A lower bound worked in full for phosphaethyne (HCP) with P–C–H at 120°, (4e, 4o)

The model geometry is linear, with these bond lengths in Å: C–P 1.54; C–H 1.08. From there the angle P–C–H is set to 120°. H is the Coulomb Hamiltonian of 4 electrons in the 4 natural orbitals of a ¹A′ CASSCF/def2-SVP solution, with 9 inner orbitals (8 a′, 1 a″) kept full.

Orbitals (Cs labels; main atomic weights):
1 (a″): π(C–P); P 3p 52%, C 2p 47%
2 (a′): in-plane π(C–P); C 2p 46%, P 3p 40%
3 (a′): in-plane π*(C–P); P 3p 55%, C 2p 35%
4 (a″): π*(C–P); C 2p 52%, P 3p 48%

With E_pq = Σ_σ a†_pσ a_qσ, and leaving out the constant energy of the nuclei and inner orbitals, H = Σ h_pq E_pq + ½ Σ (pq|rs)(E_pq E_rs − δ_qr E_ps). The integrals below, rounded to whole millihartrees (mEh), define this finite model, whose lower bounds say nothing about the continuum. Those not related to them by permutation symmetry are zero.
h₁₁ = −1509, h₂₂ = −1541, h₃₃ = −1295, h₄₄ = −1274, h₁₄ = −136, h₂₃ = 133
(11|11) = 406, (22|22) = 424, (33|33) = 421, (44|44) = 431, (11|22) = 371, (11|33) = 364, (11|44) = 405, (22|33) = 412, (22|44) = 386, (33|44) = 387
(12|12) = 20, (13|13) = 13, (14|14) = 119, (23|23) = 138, (24|24) = 25, (34|34) = 21
(11|14) = 34, (11|23) = −27, (12|13) = −2, (12|24) = 9, (12|34) = −19, (13|24) = −16, (13|34) = 2, (14|22) = 59, (14|23) = −97, (14|33) = 40, (14|44) = 55, (22|23) = −73, (23|33) = −53, (23|44) = −51, (24|34) = −10

Enclose its lowest singlet energy E by a trial state and a certificate short enough to check.

Energy bounds are rounded outwards (lower ones down, upper ones up), and floors on eigenvalues and the certificate's constant are rounded down. Gaps come from the printed energies.

The determinant Φ with occupations |2200⟩ has E₀ = 2h₁₁ + 2h₂₂ + (11|11) + (22|22) + 4(11|22) − 2(12|12) = −3826. These orthogonal functions have its spin:
E₃₂E₄₁Φ, with squared norm 4 and coupling to Φ −2(13|24) + 4(14|23) = −356
E₃₂²Φ/2, with coupling to Φ (23|23) = 138, lies −2h₂₂ + 2h₃₃ − (22|22) + (33|33) − 4(11|22) + 4(11|33) + 2(12|12) − 2(13|13) = 475 above it
E₄₁²Φ/2, with coupling to Φ (14|14) = 119
E₃₁²E₄₂²Φ/4, with coupling to Φ 0
On Φ and these, H − E₀ has the lower triangle [0; −356, 2998; 138, −350, 475; 119, −350, 0, 545; 0, −356, 119, 138, 1046]. The coefficients 1, 0.07, −0.22, −0.16, 0.07 give E ≤ −3826 − 83.5076/1.0985 ≤ −3902.01. Full CI, which is numerically exact, gives E ≤ −3907.593, so the correlation energy E₀ − E is 81.593 mEh.

On 4 electrons, H is a sum over pairs of K = (h + h′)/3 + v, where h and h′ act on the pair's two electrons and v is their repulsion. A singlet has on average 3 singlet and 3 triplet pairs. Each costs at least K's lowest eigenvalue for its spin (the D condition). The normalized pair 11 has 2×(−1509)/3 + 406 = −600.0, and 12 has (−1509 − 1541)/3 + 371 ± 20. Here are K's blocks, as rounded lower triangles, each with a floor on its eigenvalues that was proved by exact elimination.
Singlet 11, 14, 22, 23, 33, 44: [−600.0; −16.0, −403.7; 20.0, 12.7, −603.3; −2.8, −35.0, −40.5, −395.3; 13.0, 2.8, 138.0, −12.3, −442.3; 119.0, 13.7, 25.0, −14.1, 21.0, −418.3] ≥ −687.5
Singlet 12, 13, 24, 34: [−625.7; 15.3, −557.7; 22.7, −116.0, −527.3; −113.0, −3.3, −16.7, −448.3] ≥ −691.4
Triplet 12, 13, 24, 34: [−665.7; 19.3, −583.7; −4.7, 78.0, −577.3; 81.0, 7.3, 3.3, −490.3] ≥ −702.7
Triplet 14, 23: [−641.7; −3.0, −671.3] ≥ −671.7
So E ≥ −3×691.4 − 3×702.7 = −4182.3, a gap of 337% of the correlation energy.

Holes give the Q condition. The full shell has the Fock elements F₁₁ = −1509 + 406 + 2×371 − 20 + 2×364 − 13 + 2×405 − 119 = 1025, F₂₂ = −1541 + 424 + 2×371 − 20 + 2×412 − 138 + 2×386 − 25 = 1038, F₃₃ = −1295 + 421 + 2×364 − 13 + 2×412 − 138 + 2×387 − 21 = 1280, F₄₄ = −1274 + 431 + 2×405 − 119 + 2×386 − 25 + 2×387 − 21 = 1348, F₁₄ = 140 and F₂₃ = −137, and the energy tr(h + F) = −928. Its 4 holes have −F for h and the same repulsion, and form 3 singlet and 3 triplet pairs.
Singlet 11, 14, 22, 23, 33, 44: [−277.3; −17.9, −267.0; 20.0, 12.7, −268.0; −2.8, −35.0, −38.7, −222.7; 13.0, 2.8, 138.0, −10.4, −432.3; 119.0, 11.8, 25.0, −14.1, 21.0, −467.7] ≥ −528.9
Singlet 12, 13, 24, 34: [−296.7; 16.7, −391.3; 21.3, −116.0, −384.3; −113.0, −4.7, −15.3, −468.0] ≥ −524.3
Triplet 12, 13, 24, 34: [−336.7; 20.7, −417.3; −3.3, 78.0, −434.3; 81.0, 8.7, 4.7, −510.0] ≥ −542.5
Triplet 14, 23: [−505.0; −3.0, −498.7] ≥ −506.2
So E ≥ −928 − 3×528.9 − 3×542.5 = −4142.2, a gap of 288%.

Subtracting squares first does better. Let γ_pq = ⟨E_pq⟩ and Γ_pq,rs = Σ_στ ⟨a†_pσ a†_qτ a_sτ a_rσ⟩ = Γ_qp,sr = Γ_rs,pq in a real state, so that ⟨H⟩ = Σ h_pq γ_pq + ½ Σ (pr|qs) Γ_pq,rs. ‖B‖² is ⟨B†B⟩ summed over any spin components, and P†_pq = a†_p↑a†_q↓ + a†_q↑a†_p↓ (one term if p = q).
s₁ = ‖E₁₄ − 0.97E₂₃ − 0.38E₃₂ + 0.35E₄₁‖² = 0.1225γ₁₁ + 0.1444γ₂₂ + 0.9409γ₃₃ + γ₄₄ + 1.1225Γ₁₄,₄₁ + 1.0853Γ₂₃,₃₂ + 0.7Γ₁₁,₄₄ − 1.439Γ₁₂,₄₃ − 2.206Γ₁₃,₄₂ + 0.7372Γ₂₂,₃₃
s₂ = ‖P†₂₂ − 0.63P†₂₃ + 0.26P†₃₃ + 0.12P†₁₄‖² = 1.8902 − 0.0144γ₁₁ − 1.3969γ₂₂ − 0.4645γ₃₃ − 0.0144γ₄₄ + 1.5876γ₂₃ + 0.0144Γ₁₄,₁₄ + 0.0144Γ₁₄,₄₁ + 0.5Γ₂₂,₂₂ + 0.3969Γ₂₃,₂₃ + 0.3969Γ₂₃,₃₂ + 0.0338Γ₃₃,₃₃ + 0.24Γ₁₄,₂₂ − 0.1512Γ₁₄,₂₃ − 0.1512Γ₁₄,₃₂ + 0.0624Γ₁₄,₃₃ − 1.26Γ₂₂,₂₃ + 0.26Γ₂₂,₃₃ − 0.3276Γ₂₃,₃₃
s₃ = ‖P†₁₂ − 0.22P†₃₄ + 0.2P†₂₄ − 0.11P†₁₃‖² = 2.201 − 1.0121γ₁₁ − 1.04γ₂₂ − 0.0605γ₃₃ − 0.0884γ₄₄ − 0.4484γ₁₄ + 0.308γ₂₃ + Γ₁₂,₁₂ + Γ₁₂,₂₁ + 0.0121Γ₁₃,₁₃ + 0.0121Γ₁₃,₃₁ + 0.04Γ₂₄,₂₄ + 0.04Γ₂₄,₄₂ + 0.0484Γ₃₄,₃₄ + 0.0484Γ₃₄,₄₃ − 0.22Γ₁₂,₁₃ + 0.4Γ₁₂,₂₄ − 0.22Γ₁₂,₃₁ − 0.44Γ₁₂,₃₄ + 0.4Γ₁₂,₄₂ − 0.44Γ₁₂,₄₃ − 0.044Γ₁₃,₂₄ + 0.0484Γ₁₃,₃₄ − 0.044Γ₁₃,₄₂ + 0.0484Γ₁₃,₄₃ − 0.088Γ₂₄,₃₄ − 0.088Γ₂₄,₄₃
s₄ = ‖P†₁₁ + 0.96P†₂₂ + 0.34P†₃₃ + 0.28P†₄₄‖² = 2.1156 − γ₁₁ − 0.9216γ₂₂ − 0.1156γ₃₃ − 0.0784γ₄₄ + 0.5Γ₁₁,₁₁ + 0.4608Γ₂₂,₂₂ + 0.0578Γ₃₃,₃₃ + 0.0392Γ₄₄,₄₄ + 0.96Γ₁₁,₂₂ + 0.34Γ₁₁,₃₃ + 0.28Γ₁₁,₄₄ + 0.3264Γ₂₂,₃₃ + 0.2688Γ₂₂,₄₄ + 0.0952Γ₃₃,₄₄
s₅ = ‖P†₁₁ − 0.36P†₁₄ + 0.2P†₄₄‖² = 1.2992 − 1.1296γ₁₁ − 0.1696γ₄₄ + 0.864γ₁₄ + 0.5Γ₁₁,₁₁ + 0.1296Γ₁₄,₁₄ + 0.1296Γ₁₄,₄₁ + 0.02Γ₄₄,₄₄ − 0.72Γ₁₁,₁₄ + 0.2Γ₁₁,₄₄ − 0.144Γ₁₄,₄₄
s₆ = ‖E₂₄ − 0.75E₁₃ + 0.12E₄₂‖² = 0.0144γ₂₂ + 0.5625γ₃₃ + γ₄₄ + 0.5625Γ₁₃,₃₁ + 1.0144Γ₂₄,₄₂ − 0.18Γ₁₂,₃₄ − 1.5Γ₁₄,₃₂ + 0.24Γ₂₂,₄₄
s₇ = ‖E₂₃ + 0.99E₁₄ + 0.12E₃₂ + 0.07E₄₁‖² = 0.0049γ₁₁ + 0.0144γ₂₂ + γ₃₃ + 0.9801γ₄₄ + 0.985Γ₁₄,₄₁ + 1.0144Γ₂₃,₃₂ + 0.1386Γ₁₁,₄₄ + 0.3776Γ₁₂,₄₃ + 1.9968Γ₁₃,₄₂ + 0.24Γ₂₂,₃₃
s₈ = ‖E₁₃ + 0.75E₂₄‖² = γ₃₃ + 0.5625γ₄₄ + Γ₁₃,₃₁ + 0.5625Γ₂₄,₄₂ + 1.5Γ₁₄,₃₂

In ⟨H⟩ − 121.8s₁ − 68s₂ − 27s₃ − 18s₄ − 48s₅ − 40.1s₆ − 15s₇ − 13.7s₈, these coefficients change:
constant: −1.8902×68 − 2.201×27 − 2.1156×18 − 1.2992×48 ≥ −288.41
γ₁₁: −1509 − 0.1225×121.8 + 0.0144×68 + 1.0121×27 + 18 + 1.1296×48 − 0.0049×15 ≈ −1423.47
γ₂₂: −1541 − 0.1444×121.8 + 1.3969×68 + 1.04×27 + 0.9216×18 − 0.0144×40.1 − 0.0144×15 ≈ −1419.72
γ₃₃: −1295 − 0.9409×121.8 + 0.4645×68 + 0.0605×27 + 0.1156×18 − 0.5625×40.1 − 15 − 13.7 ≈ −1425.56
γ₄₄: −1274 − 121.8 + 0.0144×68 + 0.0884×27 + 0.0784×18 + 0.1696×48 − 40.1 − 0.9801×15 − 0.5625×13.7 ≈ −1445.39
γ₁₄: −272 + 0.4484×27 − 0.864×48 ≈ −301.37
γ₂₃: 266 − 1.5876×68 − 0.308×27 ≈ 149.73
Γ₁₁,₁₁: 203 − 0.5×18 − 0.5×48 = 170
Γ₁₂,₁₂: 371 − 27 = 344
Γ₁₂,₂₁: 20 − 27 = −7
Γ₁₃,₁₃: 364 − 0.0121×27 ≈ 363.67
Γ₁₃,₃₁: 13 − 0.0121×27 − 0.5625×40.1 − 13.7 ≈ −23.58
Γ₁₄,₁₄: 405 − 0.0144×68 − 0.1296×48 = 397.8
Γ₁₄,₄₁: 119 − 1.1225×121.8 − 0.0144×68 − 0.1296×48 − 0.985×15 ≈ −39.7
Γ₂₂,₂₂: 212 − 0.5×68 − 0.4608×18 ≈ 169.71
Γ₂₃,₂₃: 412 − 0.3969×68 ≈ 385.01
Γ₂₃,₃₂: 138 − 1.0853×121.8 − 0.3969×68 − 1.0144×15 ≈ −36.39
Γ₂₄,₂₄: 386 − 0.04×27 = 384.92
Γ₂₄,₄₂: 25 − 0.04×27 − 1.0144×40.1 − 0.5625×13.7 ≈ −24.46
Γ₃₃,₃₃: 210.5 − 0.0338×68 − 0.0578×18 ≈ 207.16
Γ₃₄,₃₄: 387 − 0.0484×27 ≈ 385.69
Γ₃₄,₄₃: 21 − 0.0484×27 ≈ 19.69
Γ₄₄,₄₄: 215.5 − 0.0392×18 − 0.02×48 ≈ 213.83
Γ₁₁,₁₄: 68 + 0.72×48 = 102.56
Γ₁₁,₂₂: 20 − 0.96×18 = 2.72
Γ₁₁,₃₃: 13 − 0.34×18 = 6.88
Γ₁₁,₄₄: 119 − 0.7×121.8 − 0.28×18 − 0.2×48 − 0.1386×15 ≈ 17.02
Γ₁₂,₁₃: −54 + 0.22×27 = −48.06
Γ₁₂,₂₄: 18 − 0.4×27 = 7.2
Γ₁₂,₃₁: −4 + 0.22×27 = 1.94
Γ₁₂,₃₄: −32 + 0.44×27 + 0.18×40.1 ≈ −12.9
Γ₁₂,₄₂: 118 − 0.4×27 = 107.2
Γ₁₂,₄₃: −194 + 1.439×121.8 + 0.44×27 − 0.3776×15 ≈ −12.51
Γ₁₃,₂₄: −38 + 0.044×27 ≈ −36.81
Γ₁₃,₃₄: 4 − 0.0484×27 ≈ 2.69
Γ₁₃,₄₂: −194 + 2.206×121.8 + 0.044×27 − 1.9968×15 ≈ 45.93
Γ₁₃,₄₃: 80 − 0.0484×27 ≈ 78.69
Γ₁₄,₂₂: 18 − 0.24×68 = 1.68
Γ₁₄,₂₃: −38 + 0.1512×68 ≈ −27.72
Γ₁₄,₃₂: −32 + 0.1512×68 + 1.5×40.1 − 1.5×13.7 ≈ 17.88
Γ₁₄,₃₃: 4 − 0.0624×68 ≈ −0.24
Γ₁₄,₄₄: 110 + 0.144×48 ≈ 116.91
Γ₂₂,₂₃: −146 + 1.26×68 = −60.32
Γ₂₂,₃₃: 138 − 0.7372×121.8 − 0.26×68 − 0.3264×18 − 0.24×15 ≈ 21.05
Γ₂₂,₄₄: 25 − 0.2688×18 − 0.24×40.1 ≈ 10.54
Γ₂₃,₃₃: −106 + 0.3276×68 ≈ −83.72
Γ₂₄,₃₄: −102 + 0.088×27 ≈ −99.62
Γ₂₄,₄₃: −20 + 0.088×27 ≈ −17.62
Γ₃₃,₄₄: 21 − 0.0952×18 ≈ 19.29
Sharing each, unrounded, among its equal moments gives new integrals, and a new K.
Singlet 11, 14, 22, 23, 33, 44: [−608.98; 1.49, −598.18; 2.72, 1.19, −607.07; −2.83, −4.92, −7.36, −599.81; 6.88, −0.17, 21.05, −23.91, −536.05; 17.02, 11.64, 10.54, −14.14, 19.29, −535.92] ≥ −613.35
Singlet 12, 13, 24, 34: [−610.73; 1.89, −609.58; 6.97, 4.56, −594.58; −12.71, −9.53, −33.67, −551.60] ≥ −613.36
Triplet 12, 13, 24, 34: [−596.73; −0.05, −562.42; 0.23, −41.37, −545.65; −0.19, 12.23, −16.05, −590.98] ≥ −596.76
Triplet 14, 23: [−518.79; −22.80, −527.02] ≥ −546.08
So E ≥ −288.41 − 3×613.36 − 3×596.76 = −3918.77, a gap of 14%, and with the short trial state −3918.77 ≤ E ≤ −3902.01.

What each square buys, with the weights optimized afresh each time:
square | E ≥ with those up to it | E ≥ with all but it
s₁ | −4011.9 | −4125
s₂ | −3979.0 | −3994.1
s₃ | −3957.1 | −3958.8
s₄ | −3940.7 | −3946.4
s₅ | −3934.4 | −3936.4
s₆ | −3922.8 | −3927.6
s₇ | −3920.7 | −3921.6
s₈ | −3918.3 | −3920.7

A semidefinite program over all squares of aa, a†a† and a†a (DQG) certifies −3911.55 (a gap of 4.8%, in 0.02 s). Adding T1 and T2′, the sums of two squares of cubic operators whose three-electron terms cancel, gives −3908.380 (a gap of 0.96%, in 0.05 s).